Sobolev-type inequalities for a Coulomb-plus-linear potential in three dimensions

(a) A particle in three dimensions has H = −∇² + V with V = 2r − 2/r (ħ²/2m = 1). E₀ is its lowest energy with angular momentum ℓ = 2. Bound E₀ from below by integrals over the classically allowed region.
(b) As in (a), with V = 2r − 6/r.

Bounds are rounded outwards (lower ones down, upper ones up), and integrals are rounded up. Gaps and percentages come from the rounded numbers as printed.

(a) Writing ψ = r²Yf(r), with Y a spherical harmonic, makes f a radial function in 7 dimensions, with ∇²f = f″ + 6f′/r and weight r⁶.

On the line, a well −v binds with energy at most κ², where κ^(2p − 1) = Cₚ∫vᵖ, C₁ = 1/2, C₂ = 3/16 and C₃ = 5/36 (Keller's sharp form of Sobolev's inequality). In the variable ln r, H ≥ μ says that the well r²(μ − V) binds with κ ≤ 5/2. V increases, so for μ = V(R) it is enough that Cₚ∫r^(2p − 1)(μ − V)ᵖ dr over (0, R) is at most (5/2)^(2p − 1).

With r = Rs, μ − V = a(1 − s) + b(1/s − 1), where a = 2R and b = 2/R. Let Iₚ = ∫r^(2p − 1)(μ − V)ᵖ over (0, R).

I₁ = R²(a/6 + b/2) = R³/3 + R. At R = 2, with each term rounded up, that is at most 2.667 + 2 = 4.667, within the allowed 5, so E₀ ≥ 2·2 − 2/2 = 3.

I₂ = R⁴(a²/60 + ab/15 + b²/12) = R⁶/15 + 4R⁴/15 + R²/3. At R = 3.07, with each term rounded up, that is at most 55.82 + 23.69 + 3.15 = 82.66, within the allowed 250/3, so E₀ ≥ 2·3.07 − 2/3.07 = 84249/15350 > 5.488.

I₃ = R⁶(a³/504 + 3a²b/280 + 3ab²/140 + b³/60) = R⁹/63 + 3R⁷/35 + 6R⁵/35 + 2R³/15. At R = 3.09, with each term rounded up, that is at most 407.7 + 230.6 + 48.3 + 4 = 690.6, within the allowed 5625/8, so E₀ ≥ 2·3.09 − 2/3.09 = 85481/15450 > 5.532.

Upper bound. The mean energy of any trial state is at least E₀. The state f = e^(−a²r²/2) has ⟨rⁿ⁺²⟩/⟨rⁿ⟩ = (n + 7)/(2a²) and ⟨r⟩ = 16/(5√π·a), and kinetic energy 7a²/2. So ⟨H⟩ = 7a²/2 + 32/(5√π·a) − 32a/(15√π), which has a minimum near a = 0.864, and a = 5/6 gives E₀ ≤ 175/72 + 192/(25√π) − 16/(9√π) < 5.761.

A more flexible state does better. Take f = (1 − r/6)φ with φ = r^(4/3) e^(−2r), so that f′/φ = r/3 − 43/18 + 4/(3r). Averaging over the normalized φ², ⟨rⁿ⁺¹⟩/⟨rⁿ⟩ = (3n + 29)/12, so ⟨1/r²⟩ = 72/299, ⟨1/r⟩ = 6/13, ⟨r⟩ = 29/12, ⟨r²⟩ = 58/9 and ⟨r³⟩ = 1015/54. Then
  norm = ⟨r²/36 − r/3 + 1⟩ = 29/162 − 29/36 + 1 = 121/324
  kinetic = ⟨r²/9 − 43r/27 + 2137/324 − 172/(27r) + 16/(9r²)⟩ = 58/81 − 1247/324 + 2137/324 − 344/117 + 128/299 = 1181/1242
  potential = ⟨r³/18 − 2r²/3 + 35r/18 + 2/3 − 2/r⟩ = 1015/972 − 116/27 + 1015/216 + 2/3 − 12/13 = 30089/25272
and E₀ ≤ (1181/1242 + 30089/25272)/(121/324) < 5.735.

So 5.532 ≤ E₀ ≤ 5.735, a gap of 7.7% of the kinetic energy (2.62). Numerically (uncertified) E₀ ≈ 5.7262. On the same scale the lower bounds 3.000, 5.488 and 5.532 miss it by 104%, 9.1% and 7.4%, and the upper bounds 5.761 and 5.735 by 1.3% and 0.34%.

(b) With r = Rs, μ − V = a(1 − s) + b(1/s − 1), where a = 2R and b = 6/R.

I₁ = R²(a/6 + b/2) = R³/3 + 3R. At R = 1.3, with each term rounded up, that is at most 0.733 + 3.9 = 4.633, within the allowed 5, so E₀ ≥ 2·1.3 − 6/1.3 = −131/65 > −2.016.

I₂ = R⁴(a²/60 + ab/15 + b²/12) = R⁶/15 + 4R⁴/5 + 3R². At R = 2.64, with each term rounded up, that is at most 22.58 + 38.87 + 20.91 = 82.36, within the allowed 250/3, so E₀ ≥ 2·2.64 − 6/2.64 = 827/275 > 3.007.

I₃ = R⁶(a³/504 + 3a²b/280 + 3ab²/140 + b³/60) = R⁹/63 + 9R⁷/35 + 54R⁵/35 + 18R³/5. At R = 2.7, with each term rounded up, that is at most 121.1 + 269 + 221.4 + 70.9 = 682.4, within the allowed 5625/8, so E₀ ≥ 2·2.7 − 6/2.7 = 143/45 > 3.177.

Upper bound. Take f = φ = r e^(−5r/2), so that f′/φ = 1/r − 5/2. Averaging over the normalized φ², ⟨rⁿ⁺¹⟩/⟨rⁿ⟩ = (n + 9)/5, so ⟨1/r²⟩ = 25/56, ⟨1/r⟩ = 5/8 and ⟨r⟩ = 9/5. Then
  kinetic = ⟨25/4 − 5/r + 1/r²⟩ = 25/4 − 25/8 + 25/56 = 25/7
  potential = ⟨2r − 6/r⟩ = 18/5 − 15/4 = −3/20
and E₀ ≤ 25/7 − 3/20 = 479/140 < 3.422.

So 3.177 ≤ E₀ ≤ 3.422, a gap of 6.7% of the kinetic energy (3.67). Numerically (uncertified) E₀ ≈ 3.4086. On the same scale the lower bounds −2.016, 3.007 and 3.177 miss it by 148%, 11% and 6.3%, and the upper by 0.37%.